Making a bootstrap see the offset charge of a loop of three Josephson junctions

Superconducting islands 1 and 2 and the ground, 0, are joined by the junctions 1–0, 1–2 (area 0.5, flux phase π) and 2–0. A junction of the default area, 1, has capacitance C and Josephson energy 2, in units of e²/2C. A further capacitance 2C joins 1–2. H = 4(n − g)ᵀc⁻¹(n − g) + V, where c is the capacitance matrix in units of C, nⱼ = −i ∂/∂φⱼ counts Cooper pairs, with no cut-off, the offset charges are g = (0.1, 0.75), and
  V = −2 cos φ₁ − 2 cos φ₂ + cos(φ₁ − φ₂).
Bound the ground energy E₀.

Bounds, including those on the charging energy, ε and the shift, are rounded outwards (lower ones down, upper ones up). Gaps and percentages come from the printed numbers.

Here c = [3.5, −2.5; −2.5, 3.5], so the charging energy at g = 0 is (7n₁² + 10n₁n₂ + 7n₂²)/3. With the offsets it is (2800n₁² + 4000n₁n₂ + 2800n₂² − 3560n₁ − 4600n₂ + 1903)/1200. With uⱼ = exp(iφⱼ), n − g has the same commutators as n, so squares alone can't prove more than the ground energy at g = 0. But charges are integers, which makes each of these products P nonnegative:
  n₁(n₁ − 1), n₂(n₂ − 1), (n₁ + n₂)(n₁ + n₂ − 1), (n₁ − n₂)(n₁ − n₂ + 1)

Subtracting
  0.3n₂(n₂ − 1)
leaves the charging energy (2800n₁² + 4000n₁n₂ + 2440n₂² − 3560n₁ − 4240n₂ + 1903)/1200, which is at least 0.0495 for all real n. Its offset can only raise the energy, so E₀ ≥ 0.0495 + min ε, where ε is the local energy of any exp F under (70n₁² + 100n₁n₂ + 61n₂²)/30 + V. Take
  F = 0.45 cos φ₁ + 0.49 cos φ₂ − 0.18 cos(φ₁ − φ₂)
  ∂₁F = −0.45 sin φ₁ + 0.18 sin(φ₁ − φ₂)
  ∂₂F = −0.49 sin φ₂ − 0.18 sin(φ₁ − φ₂)
  ε = (−298255 − 550596 cos φ₁ − 569800 cos φ₂ + 141750 cos 2φ₁ + 220500 cos(φ₁ + φ₂) + 267900 cos(φ₁ − φ₂) + 146461 cos 2φ₂ − 32400 cos(2φ₁ − φ₂) − 19404 cos(φ₁ − 2φ₂) + 10044 cos(2φ₁ − 2φ₂))/600000
A sum of squares proves ε ≥ −1.46, so E₀ ≥ −1.4105. With more harmonics,
  F = 0.57 cos φ₁ + 0.62 cos φ₂ − 0.02 cos 2φ₁ − 0.03 cos(φ₁ + φ₂) − 0.2 cos(φ₁ − φ₂) − 0.02 cos 2φ₂
  ε = (−478489 − 301508 cos φ₁ − 326704 cos φ₂ + 116510 cos 2φ₁ + 209840 cos(φ₁ + φ₂) + 117056 cos(φ₁ − φ₂) + 135804 cos 2φ₂ − 31920 cos 3φ₁ − 65840 cos(2φ₁ + φ₂) − 20800 cos(2φ₁ − φ₂) − 64092 cos(φ₁ + 2φ₂) − 4480 cos(φ₁ − 2φ₂) − 30256 cos 3φ₂ + 1120 cos 4φ₁ + 2880 cos(3φ₁ + φ₂) + 3200 cos(3φ₁ − φ₂) + 3679 cos(2φ₁ + 2φ₂) + 10800 cos(2φ₁ − 2φ₂) + 2664 cos(φ₁ + 3φ₂) + 1760 cos(φ₁ − 3φ₂) + 976 cos 4φ₂)/600000
Now ε ≥ −1.35, so E₀ ≥ −1.3005. On the charge states (−1, 1), (0, 0), (0, 1), (0, 2), (1, 1),
  H = [2.0525, 0.5, −1, 0, 0; 0.5, 1903/1200, −1, 0, 0; −1, −1, 103/1200, −1, −1; 0, 0, −1, 3.2525, 0.5; 0, 0, −1, 0.5, 3343/1200],
and the vector (0.27, 0.34, 1, 0.21, 0.24) gives E₀ ≤ −0.972.

Level L imposes ⟨O†O⟩ ≥ 0 on products of up to L of V's exponentials, or up to L − 1 and one charge, and ⟨O†PO⟩ ≥ 0 on products of up to L − 1. The duals are checked exactly. The gap is the distance to the best upper bound, relative to the shift E₀(g) − E₀(0) ≈ 0.0483.

L | free moments | lower bound without P | with P | gap | seconds
1 | 20 | −1.428 | −1.413 | 7.3 | 0.03
2 | 98 | −1.12904 | −1.08811 | 0.58 | 0.4
3 | 248 | −1.1094 | −1.0623 | 0.048 | 9

A trial state with all |nⱼ| ≤ 15 gives E₀ ≤ −1.0600. At g = 0, the last bound without P and a similar trial state put E₀(0) in [−1.1094, −1.1082], so the shift lies in [0.0459, 0.0494]. At level 2 the heaviest term with P is about 0.45 O†PO, with P = n₂(n₂ − 1) and O ≈ 1 + 0.1u₁ − 0.2u₂ − 0.1u₂⁻¹ + 0.2u₁⁻¹ + 0.1u₁u₂⁻¹, rounded to tenths and without any smaller terms.

kept at level 2 (selected cases) | lower bound | part of the full gain
no P | −1.12904 | 0%
only ⟨P⟩ ≥ 0 | −1.12278 | 15.3%
only single islands' P | −1.08811 | 100%
only P = n₁(n₁ − 1) | −1.12391 | 12.5%
only P = n₂(n₂ − 1) | −1.08811 | 100%
only P = (n₁ + n₂)(n₁ + n₂ − 1) | −1.12445 | 11.2%
everything | −1.08811 | 100%

The last optimum without P has ⟨n⟩ = g, and its least ⟨P⟩ is ⟨n₂(n₂ − 1)⟩ = −0.057, which no integer charge allows.

As the first offset varies, with the products P shifted to follow it:

g₁ | E₀, from level 2 and a trial state
0 | [−1.084, −1.050]
0.2 | [−1.083, −1.051]
0.4 | [−1.025, −0.988]
0.6 | [−0.981, −0.942]
0.8 | [−1.025, −0.992]